Exactly solvable pieces for the mixed-spin (5/2, 1) Heisenberg model on a bond-depleted simple cubic lattice, J = (1, 3/4)

Spins 5/2 (A sites) and 1 (B sites) sit on an infinite simple cubic lattice with 1/4 of its bonds removed. Its 3D cell has four sites (A1 to A3, B), and B(0,1,0) is B shifted by (0,1,0) cells. Each cell's nine bonds form two symmetry classes:
class 1, J₁ = 1: A1–B, A2–B, A3–B(0,1,0) (making three-arm stars)
class 2, J₂ = 3/4: A1–A2(0,0,1), A1–A2(1,1,1), A1–A3, A1–A3(1,0,1), A2–A3, A2–A3(0,−1,−1) (making a connected net)
H = Σ J Sᵢ·Sⱼ counts each bond once, with ħ = 1. Bound the ground-state energy per site, e.

Decimal bounds are rounded outwards (lower ones down, upper ones up). Gaps and percentages come from the printed numbers.

Let cₖ be the mean of ⟨S·S⟩ over class k. The classes have 3/4 and 3/2 bonds per site, so e = (3/4)c₁ + (9/8)c₂. An operator inequality on a small piece, averaged over its symmetry copies, constrains c₁ and c₂ in any state. Minimizing e under such constraints gives a lower bound. A piece's sites are numbered as listed, and a sum of spins shares its letter with its quantum number.

Single bonds allow −7/2 ≤ c₁ ≤ 5/2 for spins 1 and 5/2 and −35/4 ≤ c₂ ≤ 25/4 for spins 5/2 and 5/2, so e ≥ −399/32, with the optimum c = (−7/2, −35/4).

Stars.
(a) On the three-arm star {B, A1, A2, A3(0,−1,0)}, K = S₂+S₃+S₄ and T = S₁+K give S₁·K = (1/2)T(T+1) − (1/2)K(K+1) − 1, with minimum −17/2 at (K, T) = (15/2, 13/2) (next −15/2 at (13/2, 11/2), then −13/2 at (11/2, 9/2)). Its three bonds of class 1 give 3c₁ ≥ −17/2, which the last optimum's −21/2 violates.
(b) On the five-arm star {A1, B, A3, A2(0,0,1), A3(1,0,1), A2(1,1,1)}, K = S₂+…+S₆ and T = S₁+K give S₁·K = (1/2)T(T+1) − (1/2)K(K+1) − 35/8, with minimum −30 at (K, T) = (11, 17/2) (next −55/2 at (10, 15/2), then −25 at (9, 13/2)). Its bonds 1–2 (class 1) and 1–3, 1–4, 1–5, 1–6 (class 2) give c₁ + 4c₂ ≥ −30, which the last optimum's −77/2 violates.
By (a) and (b), e = (5/32)(3c₁) + (9/32)(c₁ + 4c₂) ≥ −85/64 − 135/16 = −625/64, now at c = (−17/6, −163/24).

Complete multipartite pieces.
(c) On the square {B, A3, A1, A2} (opposite corners first), K = S₁+S₂, L = S₃+S₄ and T = K+L give K·L = (1/2)T(T+1) − (1/2)L(L+1) − (1/2)K(K+1), with minimum −21 at (K, L, T) = (7/2, 5, 3/2) (next −37/2 at (7/2, 5, 5/2)). Its bonds 1–3, 1–4 (class 1) and 2–3, 2–4 (class 2) give 2c₁ + 2c₂ ≥ −21, which the last optimum's −77/4 satisfies.
They gain nothing, as c = (−17/6, −163/24) still satisfies the one inequality kept for these pieces.

Trial states give upper bounds.
Put A3 and B down and A1 and A2 up, reversing with each step along the first, second or third axis. Then 3 of 3 and 6 of 6 bonds are antiparallel, so c = (−5/2, −25/4) and e ≤ −285/32 = −8.90625.
On each antiparallel bond, with i up and j down, now apply exp(−2iθ SˣᵢSʸⱼ), and write s = sin θ, u = cos θ. These gates commute, and a partner of spin S shortens a site's mean spin by u^(2S). Summing 2S over a site's partners gives m = 22 (A1, A2, A3) and 15 (B). With g = uᵐ⁻¹, a gated bond's ⟨S·S⟩ is multiplied by gᵢgⱼ + s(gᵢ + gⱼ):
  c₁ = −(5/2)u³⁵ − (5/2)su¹⁴ − (5/2)su²¹
  c₂ = −(25/4)u⁴² − (25/2)su²¹
At s = 0.05, c ≈ (−2.63744, −6.53874) and e ≤ −9.3341.

Each row keeps the pieces above it, except in the last column. Gaps run from the exact fractions above to the −9.3341 of the gated state, relative to its magnitude.
pieces added | inequalities kept for these pieces (the strongest for each left side) | e ≥ | gap | e ≥ from these and single bonds
single bonds | 4 | −12.4688 | 34% | −12.4688
stars | 6 | −9.7657 | 4.6% | −9.7657
complete multipartite pieces | 1 | −9.7657 | 4.6% | −11.1563
The last column also rests on:
  for complete multipartite pieces, e = (3/8)c₂ + (3/8)(2c₁ + 2c₂) ≥ −105/32 − 63/8 = −357/32
Of the inequalities kept in all rows together, four aren't printed above, as no bound in the table needs them.

So −9.7657 ≤ e ≤ −9.3341. The gated state leaves slack 0.5877 in (a) and 1.2076 in (b). Multiplied by 5/32 and 9/32, that is 21% and 79% of the gap of 0.4316. With e ≤ −9.3341, the inequalities above force −2.834 ≤ c₁ ≤ −1.912; −7.022 ≤ c₂ ≤ −6.408. Separable pairs have c₂ ≥ −25/4, so there are entangled bonds in class 2.